Intermediate Hamiltonians for the Deutsch potential in two dimensions

In the continuum in two dimensions, H = −½∇² + V(r) in atomic units, with V(r) = −(1 − e^(−2r))/r. Bound the lowest level E with |m| = 1 and with |m| = 2, by splitting off a solvable Coulomb Hamiltonian H₀ and projecting the rest on N functions. Errors, in brackets, are relative to the binding energy.

Bounds are rounded outwards (lower ones down, upper ones up), and the Sturmians' κ and Z in the safe direction. Errors come from the printed numbers.

Write H = H₀ + W with W > 0. By Cauchy–Schwarz, W ≥ Σ|i⟩(B⁻¹)ᵢⱼ⟨j| for any N functions, where Bᵢⱼ = ⟨i|1/W|j⟩. Bazley takes H₀'s lowest eigenstates, so the levels are bounded below by those of an N×N matrix, but capped at the first level of H₀ that is left out. Ritz's upper bound uses ⟨i|W|j⟩ in place of B⁻¹. Integrals and eigenvalues are enclosed in interval arithmetic, and errors are measured from the middle of a validated node count's interval. The tables give that matrix's lowest eigenvalue, the cap, and the resulting bounds.

For |m| = 1, −0.20061296 < E < −0.20061295, and the next level is between −0.07521 and −0.07520. The base potential −1.05/r leaves W = 0.05/r + e^(−2r)/r. H₀'s levels begin −0.245, −0.0882 and −0.045, and its first two reduced radial functions are r^(3/2) e^(−7r/10) and (1 − 7r/25)r^(3/2) e^(−21r/50). In the first, ⟨1/W⟩ ≈ 50.7163, whose inverse 0.0197175 replaces ⟨W⟩ = 82411/1473900 ≈ 0.0559136. For N = 2, with normalized functions, B ≈ [[50.71634, −23.45005], [−23.45005, 170.4571]] and B⁻¹ ≈ [[0.0210569, 0.00289684], [0.00289684, 0.00626510]].
N | matrix's lowest | cap | lower | Ritz | lower, next level
1 | −0.2253 | −0.0882 | −0.226 (13%) | −0.189 (5.8%) | −0.0882 (17%)
2 | −0.224002 | −0.045 | −0.225 (12%) | −0.1925 (4.0%) | −0.0819 (8.9%)
3 | −0.2236 | −49/1800 | −0.224 (12%) | −0.1932 (3.7%) | −0.0815 (8.4%)
4 | −0.2234 | −441/24200 | −0.224 (12%) | −0.1935 (3.5%) | −0.0814 (8.2%)
6 | −0.2233 | −0.0098 | −0.224 (12%) | −0.1938 (3.4%) | −0.0813 (8.1%)

The deeper base −4.7/r, tuned for N = 6, has the levels −2209/450, −1.7672 and −2209/2450. In its lowest state, ⟨1/W⟩ ≈ 0.1618032, whose inverse 6.18035 replaces ⟨W⟩ = 231624601/26811900 ≈ 8.63887. For N = 2, with normalized functions, B ≈ [[0.1618032, −0.06467111], [−0.06467111, 0.5136387]] and B⁻¹ ≈ [[6.50785, 0.819389], [0.819389, 2.05006]].
N | matrix's lowest | cap | lower | Ritz | lower, next level
1 | 1.271 | −1.7672 | −1.77 (782%) | 3.73 (1960%) | −1.77 (2250%)
2 | −0.1100 | −2209/2450 | −0.902 (350%) | −0.050 (75%) | −0.902 (1100%)
3 | −0.19832 | −2209/4050 | −0.546 (172%) | −0.1936 (3.5%) | −0.546 (626%)
4 | −0.201528 | −2209/6050 | −0.366 (82%) | −0.19972 (0.45%) | −0.366 (387%)
6 | −0.201547 | −0.196356 | −0.20155 (0.47%) | −0.19976 (0.43%) | −0.197 (162%)
The cap sets the lower bound on E at N = 1, 2, 3 and 4.

Bound Coulomb states are not complete, but the Sturmians Sₙ, which are r^(3/2) e^(−κr) times Laguerre polynomials orthonormal in the weight 1/r, are. With a base −Z/r, they make H₀ + ½κ² diagonal, with entries κ(n + 1.5) − Z for n = 0, 1, …. Projecting W on Sₙ/r then proves E ≥ −½κ² if that diagonal plus B⁻¹ is positive, and no omitted entry is negative. Any Z ≥ 1 keeps W positive, and Z is taken about as large as the omitted entries allow. The Ritz column uses its own κ, at which −½κ² is its result. For N = 1, κ = 0.6354 and Z = 1.58 give the entries −0.6269 and 0.0085, and B⁻¹ ≈ 0.626962 lifts the first to 0.000062. For N = 2, κ = 0.63383 and Z = 2.2 give the entries −1.249255, −0.615425 and 0.018405. Then B ≈ [[0.79900452, −0.034982585], [−0.034982585, 0.79234482]], and the sum [[0.00472637, 0.0553642], [0.0553642, 0.649096]] has determinant 2.7×10⁻⁶.
N | κ | Z | lower | Sturmian Ritz | time
1 | 0.6354 | 1.58 | −0.2019 (0.64%) | −0.1973 (1.7%) | 40 ms
2 | 0.63383 | 2.2 | −0.20088 (0.13%) | −0.1995 (0.55%) | 90 ms
3 | 0.63354 | 2.8 | −0.200687 (0.037%) | −0.20025 (0.18%) | 0.2 s
4 | 0.633456 | 3.4 | −0.200634 (0.010%) | −0.20048 (0.066%) | 0.2 s
6 | 0.633426 | 4.7 | −0.2006143 (0.00067%) | −0.200597 (0.0080%) | 0.4 s
From below, two Sturmians beat the best result with six bound states.

For |m| = 2, −0.079710972 < E < −0.079710971, and the next level is between −0.040688 and −0.040687. With the base −1.05/r, H₀'s levels begin −0.0882, −0.045 and −49/1800, and its first two reduced radial functions are r^(5/2) e^(−21r/50) and (1 − 3r/25)r^(5/2) e^(−3r/10). In the first, ⟨1/W⟩ ≈ 142.41877, whose inverse 0.00702155 replaces ⟨W⟩ ≈ 0.00878029. For N = 2, with normalized functions, B ≈ [[142.4188, −48.51986], [−48.51986, 314.1074]] and B⁻¹ ≈ [[0.00741158, 0.00114486], [0.00114486, 0.00336047]].
N | matrix's lowest | cap | lower | Ritz | lower, next level
1 | −0.08118 | −0.045 | −0.0812 (1.9%) | −0.07941 (0.38%) | −0.0450 (11%)
2 | −0.08082 | −49/1800 | −0.0809 (1.5%) | −0.07955 (0.20%) | −0.04161 (2.3%)
3 | −0.080709 | −441/24200 | −0.08071 (1.3%) | −0.07958 (0.16%) | −0.04140 (1.8%)
4 | −0.080657 | −441/33800 | −0.08066 (1.2%) | −0.07960 (0.14%) | −0.04133 (1.6%)
6 | −0.080611 | −441/57800 | −0.08062 (1.1%) | −0.079611 (0.13%) | −0.04128 (1.5%)

The deeper base −3.3/r, tuned for N = 6, has the levels −0.8712, −1089/2450 and −121/450. In its lowest state, ⟨1/W⟩ ≈ 0.980125, whose inverse 1.02028 replaces ⟨W⟩ ≈ 1.24588. For N = 2, with normalized functions, B ≈ [[0.9801246, −0.3374534], [−0.3374534, 2.171716]] and B⁻¹ ≈ [[1.07795, 0.167497], [0.167497, 0.486492]].
N | matrix's lowest | cap | lower | Ritz | lower, next level
1 | 0.1491 | −1089/2450 | −0.445 (458%) | 0.375 (570%) | −0.445 (994%)
2 | −0.06228 | −121/450 | −0.269 (237%) | −0.0527 (34%) | −0.269 (561%)
3 | −0.079103 | −0.18 | −0.180 (126%) | −0.0784 (1.6%) | −0.180 (342%)
4 | −0.0797465 | −1089/8450 | −0.1289 (62%) | −0.079658 (0.066%) | −0.1289 (217%)
6 | −0.0797487 | −0.0753633 | −0.079749 (0.048%) | −0.079662 (0.061%) | −0.0754 (85%)
The cap sets the lower bound on E at N = 1, 2, 3 and 4.

With Sturmians, the entries are κ(n + 2.5) − Z. For N = 1, κ = 0.399335 and Z = 1.39 give the entries −0.3916625 and 0.0076725, and B⁻¹ ≈ 0.39166285 lifts the first to 3.5×10⁻⁷. For N = 2, κ = 0.3993 and Z = 1.79 give the entries −0.79175, −0.39245 and 0.00685. Then B ≈ [[1.2630066, −0.0044469872], [−0.0044469872, 1.2585740]], and the sum [[0.00002135, 0.002798], [0.002798, 0.4021]] has determinant 7.6×10⁻⁷.
N | κ | Z | lower | Sturmian Ritz | time
1 | 0.399335 | 1.39 | −0.079735 (0.030%) | −0.079697 (0.018%) | 40 ms
2 | 0.3993 | 1.79 | −0.0797203 (0.012%) | −0.0797010 (0.013%) | 0.1 s
3 | 0.39929 | 2.1 | −0.0797163 (0.0067%) | −0.0797038 (0.0090%) | 0.2 s
4 | 0.3992831 | 2.5 | −0.0797135 (0.0032%) | −0.0797058 (0.0065%) | 0.3 s
6 | 0.3992785 | 3.3 | −0.07971167 (0.00088%) | −0.0797087 (0.0028%) | 0.6 s
From below, one Sturmian beats the best result with six bound states.